Sums of squares for a spin-½ chain with XYY, X and Z terms

Each site n ∈ ℤ has a spin ½, with Pauli matrices Xₙ, Yₙ, Zₙ, and

H = Σₙ [−XₙYₙ₊₁Yₙ₊₂ + 0.5 Xₙ + 2 Zₙ].

Bound the ground-state energy per site, e, by writing H as a constant plus squares.

Bounds are rounded outwards (lower ones down, upper ones up), but values after ≈ are rounded to the nearest. Gaps come from the printed numbers.

Term by term, e ≥ −3.5. Anticommuting terms do better, with a term shared among its translates where that helps: (−0.5X₁Y₂Y₃ − 0.5X₂Y₃Y₄ + 0.5X₃ + 2Z₃)² = 4.75, so e ≥ −√4.75 ≥ −2.180.

A square A†A has a nonnegative mean, and a Pauli string's lies in [−1, 1]. Write ≃ for equality once summed over translates.
A = 9 + 2X₃ + 8Z₃ − 2X₁Y₂Y₃ − 2X₂Y₃Y₄ has A†A = 157 + 36X₃ + 144Z₃ − 36X₁Y₂Y₃ − 36X₂Y₃Y₄ ≃ 157 + 36X₁ + 144Z₁ − 72X₁Y₂Y₃.
The summand of H is then ≃ (1/72) A†A − 157/72, so e ≥ −157/72 ≈ −2.1806. That does no better than the anticommuting sets.

Matrix-product states of bond dimension χ give e ≤ −2.106 (χ = 2) and −2.14211 (χ = 4 to 32). The best product state found has −2.06155, which puts the correlation energy at about 0.08056. Gaps to −2.14211 below are fractions of that.

A semidefinite program finds the best squares built from all strings, of limited length, in a window of sites, with leftover terms of H bounded by their size:

most factors | most sites spanned | window | strings | e ≥ | gap | time
1 | 1 | 4 | 13 | −3.062 | 11× | 0.02 s
1 | 1 | 12 | 37 | −3.062 | 11× | 0.03 s
2 | 2 | 4 | 40 | −2.156 | 17% | 0.03 s
2 | 2 | 10 | 112 | −2.1446 | 3.1% | 0.4 s
2 | 3 | 6 | 100 | −2.1432 | 1.4% | 0.2 s
3 | 3 | 4 | 112 | −2.1469 | 5.9% | 0.2 s
3 | 3 | 6 | 208 | −2.14295 | 1.0% | 2 s
2 | 3 | 10 | 184 | −2.14256 | 0.56% | 2 s

So −2.14256 ≤ e ≤ −2.14211. The lower bound comes from the row (2, 3, 10), by a separate certificate that is not printed. The row (2, 3, 6) falls from −2.1432 to −2.1442 when the squares may not use XₙYₙ₊₁ anywhere, −2.1441 without Yₙ, −2.1439 without YₙYₙ₊₁, −2.1439 without Xₙ, −2.1438 without XₙXₙ₊₁, −2.1434 without ZₙYₙ₊₁, −2.1433 without XₙZₙ₊₁ and −2.1433 without ZₙXₙ₊₁. Other strings, which it uses no more than these, were not tested.

uncertified mean | best row's optimum | trial state
XₙYₙ₊₁Yₙ₊₂ | 0.158 | 0.156
Xₙ | −0.242 | −0.242
Zₙ | −0.932 | −0.933